Casimir bounds for Cr₁₆ as a truncated tetrahedron with capped hexagons

All 16 sites are Cr³⁺ (s = 3/2). H = Σ J Sᵢ·Sⱼ over 42 bonds (model values, cm⁻¹):
J = 10 on the path 1–2–…–16, 1–3, 1–5, 1–6, 1–13, 2–10, 2–12, 2–13, 3–5, 3–10, 4–8, 4–9, 4–10, 5–7, 5–8, 6–13, 6–14, 7–14, 7–15, 8–15, 9–11, 9–15, 10–12, 11–15, 11–16, 12–16, 13–16, 14–16
Bound E₀, the lowest of its 4.3×10⁹ energies, by splitting H into solvable pieces.

Bounds are rounded outwards (lower ones down, upper ones up). Gaps, the slack and its shares come from the printed numbers.

If H is a sum of pieces, E₀ is at least the sum of their lowest eigenvalues. S(A) sums the spins on the sites A, so S(A)² = Σ s(s+1) + 2Σ Sᵢ·Sⱼ. Two such spins of sizes a and b, coupled to c (written a ⊗ b → c), have S(A)·S(B) = [c(c+1) − a(a+1) − b(b+1)]/2. Images are under the 24 symmetries generated by (2 3)(4 12)(5 13)(7 14)(8 16)(9 11), (1 2)(5 10)(6 12)(7 11)(8 9)(14 16) and (1 4 7)(2 9 14)(3 8 6)(10 15 13)(11 16 12).

Minimizing each bond, E₀ ≥ −42×10×(3/2)×(3/2 + 1) = −1575. That would need S₅·S(1,3,4,6,7,8) = −6×3.75 = −22.5, below its minimum −15.

A star is a site with some of its neighbours. A linear program shares the couplings among stars:
  5 S₅·S(1,3,4,6,7,8) ≥ −5×(3/2)×(9 + 1) = −75 [4 images]
  5 S₁·S(2,3,5,6,13) ≥ −5×(3/2)×(15/2 + 1) = −63.75 [12 images]
Pairs in several pieces get their full J: 2×5 = 10 on 1–2, 1–5, 1–6 (and pairs equivalent by symmetry). So E₀ ≥ −4×75 − 12×63.75 = −1065. No weights do better: ⟨Sᵢ·Sⱼ⟩ = −2.25 on 1–2; −2.5 on 1–5; −3.25 on 1–6 (and images) obeys all such inequalities at this energy. But it makes S(1,5,6)² = 11.25 + 2×(−2×2.5 − 3.25) = −5.25, below its minimum 0.75.

Adding triangles:
  2.5 S(1,2,3)² ≥ 2.5×(1/2)×(3/2) = 1.875; likewise S(4,8,9)², S(6,7,14)² and S(11,12,16)²
  2.5 S(1,2,13)² ≥ 2.5×(1/2)×(3/2) = 1.875 [12 images]
  2.5 S(1,5,6)² ≥ 2.5×(1/2)×(3/2) = 1.875 [12 images]
Pairs in several pieces get their full J: 2×5 = 10 on 1–2, 1–5, 1–6 (and pairs equivalent by symmetry). Subtract the squares' s(s+1) terms, 210×3.75 = 787.5. So E₀ ≥ 4×1.875 + 12×1.875 + 12×1.875 − 787.5 = −735. Bicliques such as S(1,2)·S(3,13) gain nothing.

S(A)², S(B)² and S(A)·S(B) commute, so mixed pieces are solvable too, bonded or not:
  3.2 S₅·S(1,3,4,6,7,8) + 0.5 S(1,3,4,6,7,8)² is least at 3/2 ⊗ 4 → 5/2: 3.2×(−7.5) + 0.5×20 = −14 [4 images]
  3.1 S₁·S(2,3,5,6,13) + 0.55 S(2,3,5,6,13)² is least at 3/2 ⊗ 7/2 → 2: 3.1×(−6.75) + 0.55×15.75 = −12.2625 [12 images]
  −0.1 S(1,2)·S(5,11,12,16) + 0.025 S(1,2)² + 0.1 S(5,11,12,16)² is least at 0 ⊗ 0 → 0: −0.1×0 + 0.025×0 + 0.1×0 = 0 [24 images]
  −0.4 S(1,2,13)·S(4,5,7) + 0.3 S(1,2,13)² + 0.1 S(4,5,7)² is least at 1/2 ⊗ 1/2 → 1: −0.4×0.25 + 0.3×0.75 + 0.1×0.75 = 0.2 [24 images]
  −0.2 S(1,5,6)·S(2,10,12) + 0.1 S(1,5,6)² + 0.1 S(2,10,12)² is least at 1/2 ⊗ 1/2 → 1: −0.2×0.25 + 0.1×0.75 + 0.1×0.75 = 0.1 [12 images]
  −0.3 S(1,6)·S(2,7,8,12) + 0.1 S(1,6)² + 0.125 S(2,7,8,12)² is least at 3 ⊗ 3 → 6: −0.3×9 + 0.1×12 + 0.125×12 = 0 [12 images]
  −0.2 S₅·S₁₀ ≥ −0.2×(3/2)×(3/2) = −0.45; likewise S₅·S₁₃, S₅·S₁₅, S₁₀·S₁₃, S₁₀·S₁₅ and S₁₃·S₁₅
Pairs in several pieces get their full J: 2×3.1 + 1.1 + 1 + 2×0.6 + 6×0.2 + 2×0.05 − 0.2 − 2×0.3 = 10 on 1–2; 1.1 + 1 + 0.2 − 3×0.1 − 0.2 − 2×0.3 − 3×0.4 = 0 on 1–4; 3.2 + 3.1 + 2×1.1 + 2×0.6 + 4×0.2 − 0.1 − 0.4 = 10 on 1–5; 2×3.1 + 2×1 + 4×0.25 + 6×0.2 − 4×0.1 = 10 on 1–6; 1 − 2×0.1 − 0.2 − 2×0.3 = 0 on 1–8; 4×0.25 − 2×0.1 − 2×0.4 = 0 on 1–9; 2×1.1 − 2×0.1 − 2×0.2 − 4×0.4 = 0 on 1–10; 6×0.2 − 2×0.2 − 2×0.4 = 0 on 1–15; 2×1.1 − 3×0.2 − 4×0.4 = 0 on 5–10 (and pairs equivalent by symmetry). Subtract the squares' s(s+1) terms, 100.2×3.75 = 375.75. So E₀ ≥ −4×14 − 12×12.2625 + 24×0.2 + 12×0.1 − 6×0.45 − 375.75 = −575.6.

Any state's mean energy bounds E₀ from above. A collinear state with 2, 3, 4, 6, 8, 11, 12, 14 down frustrates 14 bonds and gives −28×22.5 + 14×22.5 = −315. In a coupled state Sᵢ acts as gᵢS(A) (projection theorem), with g = 1 at first. Joining A to B adds the energy K times the product S(A)·S(B), where K = Σ J gᵢgⱼ over the bonds between them:
  Align S(2,7,16) to 9/2: g = 1/3.
  Align S(3,13) to 3: g = 1/2.
  Align S(5,14) to 3: g = 1/2.
  Align S(8,10) to 3: g = 1/2.
  Align S(12,15) to 3: g = 1/2.
  S(8,10) with S₉, 3 ⊗ 3/2 → 3/2: product (3.75 − 12 − 3.75)/2 = −6, K = 2×10×(1/2) = 10, energy −60; g scales by (12 − 6)/3.75 = 8/5 and −3/5.
  S₁ with S(3,13), 3/2 ⊗ 3 → 3/2: product (3.75 − 3.75 − 12)/2 = −6, K = 2×10×(1/2) = 10, energy −60; g scales by (3.75 − 6)/3.75 = −3/5 and 8/5.
  S(5,14) with S₆, 3 ⊗ 3/2 → 3/2: product (3.75 − 12 − 3.75)/2 = −6, K = 2×10×(1/2) = 10, energy −60; g scales by (12 − 6)/3.75 = 8/5 and −3/5.
  S(1,3,13) with S(5,6,14), 3/2 ⊗ 3/2 → 3: product (12 − 3.75 − 3.75)/2 = 2.25, K = 2×10×(−3/5)×(4/5) + 10×(−3/5)×(−3/5) + 2×10×(4/5)×(4/5) = 6.8, energy 15.3; g scales by 1/2 and 1/2.
  S(1,3,5,6,13,14) with S(8,9,10), 3 ⊗ 3/2 → 9/2: product (24.75 − 12 − 3.75)/2 = 4.5, K = 2×10×(2/5)×(4/5) = 6.4, energy 28.8; g scales by (12 + 4.5)/24.75 = 2/3 and 1/3.
  S(1,3,5,6,8,9,10,13,14) with S₄, 9/2 ⊗ 3/2 → 3: product (12 − 24.75 − 3.75)/2 = −8.25, K = 4×10×(4/15) + 10×(−1/5) = 26/3, energy −71.5; g scales by (24.75 − 8.25)/12 = 11/8 and −3/8.
  S(1,3,4,5,6,8,9,10,13,14) with S(2,7,16), 3 ⊗ 9/2 → 3/2: product (3.75 − 12 − 24.75)/2 = −16.5, K = 2×10×(−11/40)×(1/3) + 8×10×(1/3)×(11/30) = 143/18, energy −1573/12; g scales by (12 − 16.5)/3.75 = −6/5 and 11/5.
  S₁₁ with S(12,15), 3/2 ⊗ 3 → 3/2: product (3.75 − 3.75 − 12)/2 = −6, K = 2×10×(1/2) = 10, energy −60; g scales by (3.75 − 6)/3.75 = −3/5 and 8/5.
  S(1…10,13,14,16) with S(11,12,15), 3/2 ⊗ 3/2 → 0: product (0 − 3.75 − 3.75)/2 = −3.75, K = 4×10×(11/15)×(4/5) + 4×10×(−11/25)×(4/5) + 10×(−3/5)×(33/100) + 10×(33/100)×(4/5) + 10×(−3/5)×(−11/25) + 10×(−3/5)×(11/15) = 1243/150, energy −31.075.
So E₀ ≤ −4×60 + 15.3 + 28.8 − 71.5 − 1573/12 − 31.075 < −429.55, with S = 0.

method | certified E₀ | relative gap to −479.96
42 bonds | ≥ −1575.00 | 228%
+ 540 stars | ≥ −1065.00 | 122%
+ 28 triangles | ≥ −735.00 | 53%
+ 42 bicliques | ≥ −735.00 | 53%
94 pieces as above | ≥ −575.60 | 20%
best mixed pieces found on pairs, ≤ 6 connected sites, stars or bicliques (0.2 s) | ≥ −566.93 | 18%
SDP, ⟨O†O⟩ ≥ 0 for O linear in the spins (9 moments, <0.1 s) | ≥ −630.01 | 31%
SDP, O quadratic (357 moments, 0.7 s) | ≥ −514.82 | 7.3%
collinear | ≤ −315.00 | 34%
coupled | ≤ −429.55 | 11%
matrix-product state (80 multiplets kept, S = 0, 6 s) | ≤ −479.96 | 0

Uncertified ⟨Sᵢ·Sⱼ⟩, averaged over images, in the matrix-product state (coupled state in brackets): −1.15 (−1.18) on 1–2, −1.00 (−0.92) on 1–5, −1.69 (−1.15) on 1–6. The last split's slack, −479.96 + 575.6 = 95.64, divides among its pieces by how far their means in that state (from unrounded correlations) exceed their minima:
piece | mean | minimum | share with images
−0.4 S(1,2,13)·S(4,5,7) + 0.3 S(1,2,13)² + 0.1 S(4,5,7)² | 1.5 | 0.2 | 33%
3.1 S₁·S(2,3,5,6,13) + 0.55 S(2,3,5,6,13)² | −10.66 | −12.2625 | 20%
−0.1 S(1,2)·S(5,11,12,16) + 0.025 S(1,2)² + 0.1 S(5,11,12,16)² | 0.67 | 0 | 17%
−0.3 S(1,6)·S(2,7,8,12) + 0.1 S(1,6)² + 0.125 S(2,7,8,12)² | 1.14 | 0 | 14%
3.2 S₅·S(1,3,4,6,7,8) + 0.5 S(1,3,4,6,7,8)² | −12.1 | −14 | 8%
−0.2 S(1,5,6)·S(2,10,12) + 0.1 S(1,5,6)² + 0.1 S(2,10,12)² | 0.66 | 0.1 | 7%
−0.2 S₅·S₁₀ | −0.25 | −0.45 | 1%